Closed-walk bounds for the Kitaev model on a modulated star lattice, K = (3, 1, 3, 2)

Spins 1/2, with their three Pauli matrices Γ, sit on an infinite star lattice with a periodic pattern of couplings. Its 2D cell has six sites (A1 to A4, B1, B2), and A4(−1,0) is A4 shifted by (−1,0) cells. Each cell's nine bonds form four symmetry classes:
class 1, K₁ = 3: A1–A3, A2–A4 (making dimers)
class 2, K₂ = 1: A1–B1, A2–B2, A3–B1, A4–B2 (making three-site paths)
class 3, K₃ = 3: A1–A2, A3–A4(−1,0) (making dimers)
class 4, K₄ = 2: B1–B2(0,−1) (making dimers)
A site uses a different Γ for each of its bonds in H = Σ K ΓᵢΓⱼ. Bound the ground-state energy per site, e, without assuming a flux sector.

Bounds are rounded outwards (lower ones down, upper ones up). Gaps come from the printed bounds.

Kitaev's mapping turns H into free Majorana fermions with conserved bond signs uᵢⱼ = −uⱼᵢ = ±1. For the best signs, e = −⟨|ε|⟩/2, averaged over the eigenvalues ε of Mᵢⱼ = iKuᵢⱼ. Row sums show |ε| ≤ 7. The moments μₙ = ⟨εⁿ⟩ count closed walks, and odd loops cancel against their reverses. Let w₁, w₂, w₃, w₄, w₅, w₆, w₇ be the mean product of iu around these loops, from −1 (π flux) to 1:
w₁: A1–A2–A4–A3(1,0)–B1(1,0)–B2(1,−1)–A2(1,−1)–A1(1,−1)–A3(1,−1)–A4(0,−1)–B2(0,−1)–B1, one dodecagon a cell
w₂: A1–A2–A4–A3(1,0)–A1(1,0)–B1(1,0)–B2(1,−1)–A2(1,−1)–A1(1,−1)–A3(1,−1)–A4(0,−1)–B2(0,−1)–B1–A3, two 14-site loops a cell
w₃: A1–A2–A4–A3(1,0)–B1(1,0)–B2(1,−1)–A2(1,−1)–A1(1,−1)–A3(1,−1)–A4(0,−1)–A2(0,−1)–B2(0,−1)–B1–A3, two 14-site loops a cell
w₄: A1–A2–A4–A3(1,0)–B1(1,0)–B2(1,−1)–A4(1,−1)–A2(1,−1)–A1(1,−1)–A3(1,−1)–A4(0,−1)–B2(0,−1)–B1–A3, two 14-site loops a cell
w₅: A1–A2–B2–A4–A3(1,0)–B1(1,0)–B2(1,−1)–A2(1,−1)–A1(1,−1)–A3(1,−1)–A4(0,−1)–A2(0,−1)–B2(0,−1)–B1, four 14-site loops a cell
w₆: A1–A2–B2–A4–A3(1,0)–B1(1,0)–B2(1,−1)–A2(1,−1)–A1(1,−1)–A3(1,−1)–A4(0,−1)–B2(0,−1)–B1–A3, four 14-site loops a cell
w₇: A1–A2–B2–A4–A3(1,0)–B1(1,0)–B2(1,−1)–A2(1,−1)–A1(1,−1)–B1(1,−1)–A3(1,−1)–A4(0,−1)–B2(0,−1)–B1, one 14-site loop a cell
With ΣK² = 19 at A1 and 6 at B1,
  μ₂ = 44/3
  μ₄ = 1172/3
  μ₆ = 36758/3
  μ₈ = 1225484/3
  μ₁₀ = 42156254/3
  μ₁₂ = 1478665658/3 + 11664w₁
  μ₁₄ = 52567471196/3 + 1496880w₁ + 244944w₂ + 244944w₃ + 244944w₄ + 54432w₅ + 54432w₆ + 1512w₇
  μ₁₆ = 1887393990188/3 + 120045888w₁ + 35831808w₂ + 35831808w₃ + 35831808w₄ + 7651584w₅ + 7651584w₆ + 203904w₇ + 2472768v
where −1 ≤ v ≤ 1 averages the 15 further loops a cell that 16 steps can trace.

Cauchy–Schwarz gives e ≥ −√μ₂/2 ≥ −1.9149. An even polynomial that touches t = |ε| from above at 2 and 6 uses more:
  10944 + 3760t² − 92t⁴ + t⁶ − 12288t = (t − 2)²(t − 6)²(76 + 16t + t²) ≥ 0.
Averaging gives 12288⟨|ε|⟩ ≤ 42402 for any flux. So e ≥ −7067/4096 > −1.7254.

For a trial sector, take u = 1 along each bond as listed, but −1 on A1–A2, repeated in every cell. Then w₁ = −1, w₂ = 1, w₃ = 1, w₄ = 1, w₅ = 1, w₆ = 1 and w₇ = 1, and this sector has μ₄ = 1172/3 and μ₆ = 36758/3. Hölder's inequality gives e ≤ −√(μ₂³/μ₄)/2 ≤ −1.4209, and polynomials under |ε| of degree 8, 12, 16, 20 and 60 give −1.5843, −1.6360, −1.6556, −1.6647 and −1.6779. An uncertified band sum is −1.6787.

Any even polynomial above |ε| on [0, 7] bounds e from below once every loop is given its worst flux. A linear program picks one of each degree, and Sturm's theorem checks it. The last two columns describe the uncertified optimum.
degree | loop types | e ≥ | relative gap to −1.6779 | touches at t | w₁, w₂, w₃, w₄
2 | 0 | −1.9149 | 14% | 3.8 | –
4 | 0 | −1.7988 | 7.2% | 3.1, 7.0 | –
6 | 0 | −1.7202 | 2.5% | 2.2, 5.7 | –
8 | 0 | −1.7090 | 1.9% | 2.0, 5.4, 7.0 | –
10 | 0 | −1.6947 | 1.0% | 1.7, 4.2, 6.0 | –
12 | 1 | −1.6917 | 0.82% | 1.6, 4.0, 5.9, 7.0 | −1
14 | 7 | −1.6866 | 0.52% | 1.4, 3.2, 5.1, 6.1 | −1, 1, 1, 1
16 | 13 | −1.6854 | 0.45% | 1.4, 3.1, 4.9, 6.0, 7.0 | −1, 1, 1, 1
18 | 14 | −1.6832 | 0.32% | 1.2, 2.6, 4.3, 5.5, 6.1 | −1, 1, 1, 1
20 | 16 | −1.6826 | 0.28% | 1.2, 2.5, 4.1, 5.4, 6.1, 7.0 | −1, 1, 1, 1

The best lower bound is the table's entry for degree 20, from a separate polynomial that isn't printed. So −1.6826 ≤ e ≤ −1.6779. The 0.0047 between the bounds is too wide for this energy argument to fix the sign of w₁, w₂ or w₃. Only w₁, w₂ and w₃ were tested in this way.